One hole at infinite repulsion on a graph of seven sites and seven bonds

Six electrons, at most one to a site, move with the hopping T for each spin, whose one-particle matrix is also called T. For this Hamiltonian H, enclose the lowest eigenvalue E₀, and compare it with the fully polarized states, for
  (a) T = (c₁†c₂ + c₂†c₃ + c₂†c₄ + c₃†c₅ + c₄†c₆ + c₄†c₇ + c₅†c₇ + h.c.)
  (b) T = (3c₁†c₂ + 3c₂†c₃ + c₂†c₄ + 3c₃†c₅ + 3c₄†c₆ + 3c₄†c₇ + 3c₅†c₇ + h.c.)
  (c) T = (3c₁†c₂ + 3c₂†c₃ + 3c₂†c₄ + c₃†c₅ + 3c₄†c₆ + 3c₄†c₇ + c₅†c₇ + h.c.)
  (d) T = (c₁†c₂ + 3c₂†c₃ + 3c₂†c₄ + c₃†c₅ + c₄†c₆ + 3c₄†c₇ + c₅†c₇ + h.c.)

Bounds are rounded outwards (lower ones down, upper ones up). Percentages come from the rounded numbers as printed.

(a) Split a state by the hole's site. Each hop maps one part unitarily onto another, so by Cauchy–Schwarz the energy is at least that of one particle whose amplitudes are the parts' norms, with every hopping negative (Nagaoka). For a positive vector, the least ratio of image to vector bounds that matrix from below. The negative hoppings map (6, 13, 10, 13, 9, 6, 10) to (−13, −29, −22, −29, −20, −13, −22), so E₀ ≥ −29/13 ≥ −2.2308.

Among polarized electrons the hole moves with −T. Here −T already has only negative hoppings, so a polarized state is a ground state. The amplitudes (4, 9, 7, 9, 6, 4, 7) go to (−9, −20, −15, −20, −14, −9, −15), and ⟨H⟩ = −726/328 = −363/164 ≤ −2.2134.

Hence −2.2308 ≤ E₀ ≤ −2.2134, a gap of 0.79% of the trial energy's depth below the spectrum's mean (at 0). Numerically (uncertified) E₀ ≈ −2.2143, so the lower bound has 95% of the slack.

(b) The negative hoppings map (11, 21, 23, 21, 24, 11, 23) to (−63, −123, −135, −123, −138, −63, −135), so E₀ ≥ −135/23 ≥ −5.8696.

Here −T already has only negative hoppings, so a polarized state is a ground state. The amplitudes (4, 8, 9, 8, 9, 4, 9) go to (−24, −47, −51, −47, −54, −24, −51), and ⟨H⟩ = −2348/403 ≤ −5.8263.

Hence −5.8696 ≤ E₀ ≤ −5.8263, a gap of 0.74% of the trial energy's depth below the spectrum's mean (at 0). Numerically E₀ ≈ −5.8285, so the lower bound has 95% of the slack.

(c) The negative hoppings map (12, 24, 13, 24, 5, 12, 13) to (−72, −147, −77, −147, −26, −72, −77), so E₀ ≥ −49/8 = −6.125.

Here −T already has only negative hoppings, so a polarized state is a ground state. The amplitudes (3, 6, 3, 6, 1, 3, 3) go to (−18, −36, −19, −36, −6, −18, −19), and ⟨H⟩ = −660/109 ≤ −6.0550.

Hence −6.125 ≤ E₀ ≤ −6.0550, a gap of 1.2% of the trial energy's depth below the spectrum's mean (at 0). Numerically E₀ ≈ −6.0573, so the lower bound has 97% of the slack.

(d) The negative hoppings map (5, 25, 16, 25, 7, 5, 16) to (−25, −128, −82, −128, −32, −25, −82), so E₀ ≥ −41/8 = −5.125.

Here −T already has only negative hoppings, so a polarized state is a ground state. The amplitudes (1, 5, 3, 5, 1, 1, 3) go to (−5, −25, −16, −25, −6, −5, −16), and ⟨H⟩ = −362/71 ≤ −5.0985.

Hence −5.125 ≤ E₀ ≤ −5.0985, a gap of 0.52% of the trial energy's depth below the spectrum's mean (at 0). Numerically E₀ ≈ −5.1053, so the lower bound has 74% of the slack.